A donor off centre in a square quantum well

An electron between hard walls at z = 0 and 1 has H = ½p² − 1/r, with r measured from z = 0.375 on the axis, in effective atomic units. In the continuum, enclose E, the third level with L_z = 0, measured from ½π².

Bounds are rounded outwards (lower ones down, upper ones up), with the costs Δ rounded down, and θ and the lowest K up. Percentages come from the printed bounds, and the one after “at most” is rounded up.

With ρ the distance in the plane, 1/r ≤ 1/ρ gives the two-dimensional level n = 5/2, E ≥ −2/25.

Subband n is sin(nπz). The next six subbands, 2, 3, 4, 5, 6 and 7, cost 3, 8, 15, 24, 35 and 48 times ½π² more than the lowest, or at least Δ = 14.8, 39.4, 74, 118, 172 and 236. Hydrogen's ground state gives ⟨1/r⟩ ≤ √(2⟨K⟩) for the whole kinetic energy K. The ratio of that bound to K's excess over the threshold falls as K grows. So in the higher subbands it is greatest at their lowest K, about 19.8, where it's √39.6/14.8 ≤ θ = 0.43. So 0.57Δ is left after the attraction. Let V(ρ) be the elements of 1/r from the lowest subband, with V₁ the diagonal one. Keeping that subband alone, the planar well of depth V₁ bounds E from above. Completing a square with each higher subband's remaining cost gives the deeper well W = V₁ + ΣV²/(0.57Δ), which bounds it from below. The table shows three of the V. Its W sums five, unrounded, and charges the rest of the variance to the sixth Δ.
ρ | 1/ρ | V₁ | V to 2 | V to 3 | V to 4 | variance of 1/r | W | 1/ρ + 0.0001
0.04 | 25.0 | 8.71 | 3.7 | −2.3 | −3.5 | 42 | 11.0 | 25.0
0.08 | 12.5 | 6.46 | 2.2 | −1.4 | −1.7 | 11 | 7.20 | 12.5
0.2 | 5.00 | 3.80 | 0.73 | −0.51 | −0.31 | 0.89 | 3.88 | 5.00
0.4 | 2.50 | 2.24 | 0.20 | −0.15 | −0.035 | 0.065 | 2.25 | 2.50
0.7 | 1.43 | 1.37 | 0.052 | −0.042 | −0.0017 | 0.0045 | 1.37 | 1.43
1 | 1.00 | 0.978 | 0.020 | −0.016 | 3.6e-4 | 6.7e-4 | 0.978 | 1.00
3 | 0.333 | 0.332 | 8.2e-4 | −6.9e-4 | 5.9e-5 | 1.2e-6 | 0.332 | 0.333
6 | 0.167 | 0.167 | 1.0e-4 | −8.8e-5 | 8.1e-6 | 1.9e-8 | 0.167 | 0.167
10 | 0.100 | 0.100 | 2.2e-5 | −1.9e-5 | 1.8e-6 | 8.8e-10 | 0.100 | 0.100
30 | 0.0333 | 0.0333 | 8.3e-7 | −7.0e-7 | 6.7e-8 | 1.2e-12 | 0.0333 | 0.0334
The last column is proved to exceed W, so E ≥ −0.0001 − 1²/(2·2.5²) ≥ −0.0801, which gains nothing. The mean squared separation along z is 1·(19/192 − 0.5/π²) ≈ 0.048298, so far out V₁ ≈ 1/ρ − 0.0241/ρ³.

Fine staircases put V₁'s level between −0.070545 and −0.070433, so E ≤ −0.070433. All the V² add up to the variance of 1/r in the lowest subband, so W's sum can stop after a few terms, with the remainder charged to the next Δ:
terms | next Δ | lower | gap/binding | seconds
0 | 14.8 | −0.072552 | 3.0% | 0.7
1 | 39.4 | −0.071650 | 1.7% | 0.7
2 | 74 | −0.071455 | 1.5% | 0.7
3 | 118 | −0.071406 | 1.4% | 0.7
5 | 236 | −0.071370 | 1.3% | 0.7
So one subband misses at most 1.4% of the binding energy, which is taken at the upper bound. The staircases' own error is 12% of the last gap.

The one-subband state has ⟨ρ⟩ ≈ 10.8 and ⟨V₁⟩ ≈ 0.135, and ⟨V²⟩/Δ is 0.0049/14.8 ≈ 3.3e-4 for 2, 0.0020/39.4 ≈ 5.1e-5 for 3, 0.0034/74 ≈ 4.6e-5 for 4, 2.1e-4/118 ≈ 1.8e-6 for 5 and 8.0e-4/172 ≈ 4.7e-6 for 6 (uncertified).

Moving the donor (at the centre only odd n couple):
its z | θ | lower | upper | gap/binding
0.5 | 0.24 | −0.071854 | −0.071416 | 0.61%
0.375 | 0.43 | −0.071370 | −0.070433 | 1.3%
0.25 | 0.43 | −0.06904 | −0.06791 | 1.7%
0.125 | 0.43 | −0.065484 | −0.064875 | 0.94%
0 | 0.43 | −0.062420 | −0.062150 | 0.43%
−0.25 | 0.43 | −0.058161 | −0.058037 | 0.21%